The vertical singlet–triplet gap of benzofurazan, by partitioning

Benzofurazan, C₆H₄N₂O, has the SMILES c1ccc2nonc2c1, whose order numbers its heavy atoms. It is held planar, with these (y, z) in Å and their images under y → −y: C1 (−0.72, −1.47), C3 (1.45, −0.32), C4 (0.72, 0.91), N5 (1.14, 2.16), O6 (0, 2.91). Hydrogens lie on the outer bisectors, with C–H = 1.09 Å. Ĥ is the Coulomb Hamiltonian of 8 of its 10 valence π electrons (54 electrons in all are frozen) in 8 orbitals: π₂² π₃² π₄² π₅² of Hartree–Fock (RHF) in cc-pVDZ, and the 4 virtual π combinations closest to the STO-3G space. Its rounded integrals define a finite-basis problem, not the continuum one. Energies are in mEh, with totals counted from E(RHF) = −413.207 Eh. The Fock levels are π₂ −528, π₃ −458 (24% each on N5 and N7), π₄ −397 (20% on O6), π₅ −337 (23% each on C3 and C9), π₆ 96 (20% each on N5 and N7), π₇ 244 (22% each on C1 and C2), π₈ 256 (21% each on C3 and C9) and π₉ 439 (18% each on C4 and C8). Percentages are uncertified weights of orbitals on atoms and, below, of vectors in excitations i → a of the RHF determinant (only the largest are listed). The active orbitals are then relaxed to minimize the mean energy of the two states below (CASSCF), and keep their names.

Bound G = E(triplet) − E(singlet) between the lowest states of each spin in these orbitals (labels in C₂v), from growing sets of perturbatively selected configurations. Bounds are rounded outwards. Widths are taken from the printed bounds; other table entries, intermediate steps and diagnostics use unrounded values.

As an exception, the bounds on G come from the printed bounds on the two energies. The Ritz bound U is rounded up.

Each set starts from the heaviest configuration in its spin's lowest state, as found by an untimed diagonalization. The kept configurations give a Ritz bound U, with residual r. Replacing Ĥ's block among the others by anything smaller gives a lower bound, as a small Schur complement. Two choices are a flat floor q, and a scaled diagonal U + κ(D − U), with D each configuration's mean energy. The best q and κ are found from that whole block, and proved by Cholesky factorizations. For small r, the scaled bound is usually about U − e₂/κ, where e₂ = Σr²/(D − U) is the second-order correction.

The singlet (900 ¹A₁ states) starts from RHF's occupations. Its largest second-order terms are 9.52 (π₃ π₅ → π₆ π₈), 9.31 (π₄ π₅ → π₆ π₇) and 7.17 (π₅² → π₆²). With a residual norm of 266.66 and q = 93, the flat bound is 47.88 − √(45.12² + 266.66²) ≈ −222.6.
kept | ms | U | ‖r‖ | q | flat bound | e₂ | κ | scaled bound | state that limits κ
1 | 220 | 2.8 | 267 | 93 | −222.6 | 94.5 | 0.17 | −205.2 | 22% π₄ → π₆
6 | 220 | −26.8 | 246 | 134 | −210.9 | 69.6 | 0.29 | −179.6 | 31% π₄ → π₆
20 | 220 | −62.4 | 192 | 161 | −180.7 | 35.2 | 0.36 | −145.8 | 15% π₅ → π₇
67 | 210 | −93.9 | 109 | 295 | −131.1 | 7.82 | 0.46 | −113.4 | 3.3% π₃ π₄² π₅ → π₆ π₇² π₈
175 | 240 | −99.7 | 74.0 | 324 | −116.5 | 3.20 | 0.54 | −106.4 | 3.6% π₂ π₅² → π₆² π₈
406 | 440 | −102.8 | 35.6 | 369 | −106.2 | 0.677 | 0.62 | −104.1 | 7.2% π₂ π₅² → π₆² π₈
With 175 kept, the scaled bound is 2.8 under the uncertified −103.579, and the flat one 13. Plain U − e₂ is no bound: with 1 kept it gives −91.7, above that −103.579.

The triplet (1184 ³B₂ states) starts from π₅ → π₆. Left outside is a state that is 50% π₃ → π₆, too low for a useful κ. With a residual norm of 259.13 and q = 63, the flat bound is 95.30 − √(32.30² + 259.13²) ≈ −165.9.
kept | ms | U | ‖r‖ | q | flat bound | e₂ | κ | scaled bound | state that limits κ
1 | 240 | 127.6 | 259 | 63 | −165.9 | – | – | – | 50% π₃ → π₆
6 | 530 | 85.5 | 241 | 218 | −103.1 | 78.5 | 0.23 | −87.1 | 15% π₂ → π₇
23 | 560 | 60.7 | 216 | 243 | −91.4 | 55.1 | 0.30 | −68.1 | 15% π₂ → π₇
81 | 460 | 20.1 | 149 | 362 | −45.4 | 20.0 | 0.44 | −27.6 | 6.5% π₂ π₅ → π₆²
223 | 550 | 3.0 | 96.8 | 468 | −21.7 | 6.87 | 0.51 | −13.0 | 2.9% π₂ π₃ π₄ π₅ → π₆ π₇ π₈²
533 | 1300 | −3.5 | 55.8 | 640 | −9.2 | 1.86 | 0.63 | −6.8 | 3.0% π₂ π₃ π₄² → π₆ π₇ π₈ π₉
With 223 kept, the scaled bound is 7.3 under the uncertified −5.729, and the flat one 16. Plain U − e₂ is no bound: with 6 kept it gives 7.0, above that −5.729. Ignoring the signs outside the kept 223, as Gershgorin's discs do, would cut κ from 0.51 to −0.87.

Factorizations show that no other symmetry of either spin in this space falls below its bound. Row by row, with the better lower bound, G lies in [−168.7, 332.8], [−60.3, 265.1], [−5.7, 206.5], [66.3, 133.5], [86.7, 109.4] and [96.0, 100.6]. The last is [2.61, 2.74] eV, with a width of 4.7% of the uncertified |G| = 97.85 mEh. In this space the singlet is lower, as row 4 is the first to show.